Three lower bounds compared for a quartic potential on the line

(a) A particle on the line has H = −d²/dx² + V with V = x⁴/2 + 2|x|³ + x²/4 (ħ²/2m = 1). E₀ is its lowest energy among odd states. Bound E₀ by a solvable potential, by a factorization and by Temple's inequality.
(b) As in (a), with V = x⁴/2 + 4|x|³ + x²/4.

Bounds are rounded outwards (lower ones down, upper ones up), and energy variances are rounded up. Gaps, percentages and ratios of misses come from the rounded numbers as printed.

(a) Writing ψ = xf(|x|) makes f a radial function in 3 dimensions, with ∇²f = f″ + 2f′/x and weight x². Below, x stands for |x|.

The harmonic potential V₀ = 4x² has levels eₙ = 2(4n + 3). Since
  V − V₀ + 21/16 = x⁴/2 + 2x³ − 15x²/4 + 21/16 = (x − 1)²(x²/2 + 3x + 3/4) + (x − 3/4)² ≥ 0
min–max gives E₀ ≥ 6 − 21/16 = 75/16.

For real W(x), integrating ‖f′ + Wf‖² by parts gives H = A†A + U, with A = d/dx + W and U = V + div W − W², where div W = W′ + 2W/x (it is enough to treat f that vanish near x = 0). As A†A ≥ 0, E₀ ≥ inf U, and a number lies under U if the difference can be written with no negative term. With W = bx² + ax, U = (1/2 − b²)x⁴ + (2 − 2ab)x³ + (1/4 − a²)x² + 4bx + 3a, and inf U is largest near a = 1.69 and b = 0.365. For W = 7x²/20 + 17x/10,
  div W = 7x/5 + 51/10 and W² = 49x⁴/400 + 119x³/100 + 289x²/100
  U = 151x⁴/400 + 81x³/100 − 66x²/25 + 7x/5 + 51/10
  U − 201/40 = (x − 1)²(151x²/400 + 31x/20 + 3/40) + 3x³/200 + 3x²/400 ≥ 0
so E₀ ≥ 201/40 > 5.02.

Let E₁ be the next level in this sector. The harmonic potential V₀ = 25x²/4 has levels eₙ = (5/2)(4n + 3). Since
  V − V₀ + 9/2 = x⁴/2 + 2x³ − 6x² + 9/2 = x(x − 4/3)²(x/2 + 10/3) + 2(x − 3/2)² + 2x/27 ≥ 0
min–max gives E₁ ≥ 35/2 − 9/2 = 13. If E₁ ≥ ρ, then (H − E₀)(H − ρ) ≥ 0, so a state of mean energy η < ρ and variance σ² gives Temple's bounds η − σ²/(ρ − η) ≤ E₀ ≤ η.

For f = (1 + 4x)φ with φ = e^(−3x), (H − 6)f = (2x⁵ + 17x⁴/2 + 3x³ + x²/4 − 60x + 33 − 2/x)φ. Averaging over the normalized φ², ⟨xⁿ⁺¹⟩/⟨xⁿ⟩ = (n + 3)/6, so ⟨1/x²⟩ = 18, ⟨1/x⟩ = 3, ⟨x⟩ = 1/2, ⟨x²⟩ = 1/3, ⟨x³⟩ = 5/18, ⟨x⁴⟩ = 5/18, ⟨x⁵⟩ = 35/108, ⟨x⁶⟩ = 35/81, ⟨x⁷⟩ = 35/54, ⟨x⁸⟩ = 175/162, ⟨x⁹⟩ = 1925/972 and ⟨x¹⁰⟩ = 1925/486. Then
  ‖f‖² = ⟨16x² + 8x + 1⟩ = 16/3 + 4 + 1 = 31/3
  (f, (H − 6)f) = ⟨8x⁶ + 36x⁵ + 41x⁴/2 + 4x³ − 959x²/4 + 72x + 25 − 2/x⟩ = 280/81 + 35/3 + 205/36 + 10/9 − 959/12 + 36 + 25 − 6 = −242/81
  ‖(H − 6)f‖² = ⟨4x¹⁰ + 34x⁹ + 337x⁸/4 + 52x⁷ − 907x⁶/4 − 1773x⁵/2 + 3089x⁴/16 + 134x³ + 7209x²/2 − 3961x + 1329 − 132/x + 4/x²⟩ = 3850/243 + 32725/486 + 58975/648 + 910/27 − 31745/324 − 6895/24 + 15445/288 + 335/9 + 2403/2 − 3961/2 + 1329 − 396 + 72 = 361517/2592
so η = 6 + (−242/81)/(31/3) = 4780/837 and σ² = (361517/2592)/(31/3) − (242/837)² < 13.5. Thus E₀ ≥ 4780/837 − 13.5/(13 − 4780/837) > 3.85.

So 5.02 ≤ E₀ ≤ 5.72, a gap of 13% of the height above the bottom of the well. Numerically (uncertified) E₀ ≈ 5.212. On the same scale the lower bounds 4.68, 5.02 and 3.85 miss it by 10%, 3.7% and 26%, and the upper by 9.7%. Here the factorization comes 0.532/0.192 ≈ 2.8 times closer than the solvable potential.

(b) The harmonic potential V₀ = 25x²/4 has levels eₙ = (5/2)(4n + 3). Since
  V − V₀ + 13/8 = x⁴/2 + 4x³ − 6x² + 13/8 = (x − 7/8)²(x²/2 + 39x/8 + 8879/4224) + (49/1056)(x − 65/112)² ≥ 0
min–max gives E₀ ≥ 15/2 − 13/8 = 47/8.

With W = bx² + ax, U = (1/2 − b²)x⁴ + (4 − 2ab)x³ + (1/4 − a²)x² + 4bx + 3a, and inf U is largest near a = 2.10 and b = 0.484. For W = 7x²/16 + 17x/8,
  div W = 7x/4 + 51/8 and W² = 49x⁴/256 + 119x³/64 + 289x²/64
  U = 79x⁴/256 + 137x³/64 − 273x²/64 + 7x/4 + 51/8
  U − 25/4 = x(x − 7/8)²(79x/256 + 2745/1024) + (3101/16384)(x − 4/5)² + 147x/327680 + 99/25600 ≥ 0
so E₀ ≥ 25/4 = 6.25.

The harmonic potential V₀ = 9x² has levels eₙ = 3(4n + 3). Since
  V − V₀ + 75/16 = x⁴/2 + 4x³ − 35x²/4 + 75/16 = (x − 5/4)²(x²/2 + 21x/4 + 15/32) + (25/8)(x − 9/8)² ≥ 0
min–max gives E₁ ≥ 21 − 75/16 = 261/16 > 16.

For f = (1 + 3x)φ with φ = e^(−3x), (H − 7)f = (3x⁵/2 + 25x⁴/2 + 19x³/4 + x²/4 − 48x + 20)φ. Averaging over the normalized φ², ⟨xⁿ⁺¹⟩/⟨xⁿ⟩ = (n + 3)/6, so ⟨x⟩ = 1/2, ⟨x²⟩ = 1/3, ⟨x³⟩ = 5/18, ⟨x⁴⟩ = 5/18, ⟨x⁵⟩ = 35/108, ⟨x⁶⟩ = 35/81, ⟨x⁷⟩ = 35/54, ⟨x⁸⟩ = 175/162, ⟨x⁹⟩ = 1925/972 and ⟨x¹⁰⟩ = 1925/486. Then
  ‖f‖² = ⟨9x² + 6x + 1⟩ = 3 + 3 + 1 = 7
  (f, (H − 7)f) = ⟨9x⁶/2 + 39x⁵ + 107x⁴/4 + 11x³/2 − 575x²/4 + 12x + 20⟩ = 35/18 + 455/36 + 535/72 + 55/36 − 575/12 + 6 + 20 = 13/8
  ‖(H − 7)f‖² = ⟨9x¹⁰/4 + 75x⁹/2 + 341x⁸/2 + 239x⁷/2 − 1843x⁶/16 − 9101x⁵/8 + 705x⁴/16 + 166x³ + 2314x² − 1920x + 400⟩ = 1925/216 + 48125/648 + 59675/324 + 8365/108 − 64505/1296 − 318535/864 + 1175/96 + 415/9 + 2314/3 − 960 + 400 = 254083/1296
so η = 7 + (13/8)/7 = 405/56 and σ² = (254083/1296)/7 − (13/56)² < 28. Thus E₀ ≥ 405/56 − 28/(16 − 405/56) > 4.03.

So 6.25 ≤ E₀ ≤ 7.24, a gap of 15% of the height above the bottom of the well. Numerically (uncertified) E₀ ≈ 6.449. On the same scale the lower bounds 5.87, 6.25 and 4.03 miss it by 9.0%, 3.1% and 38%, and the upper by 12%. Here the factorization comes 0.579/0.199 ≈ 2.9 times closer than the solvable potential.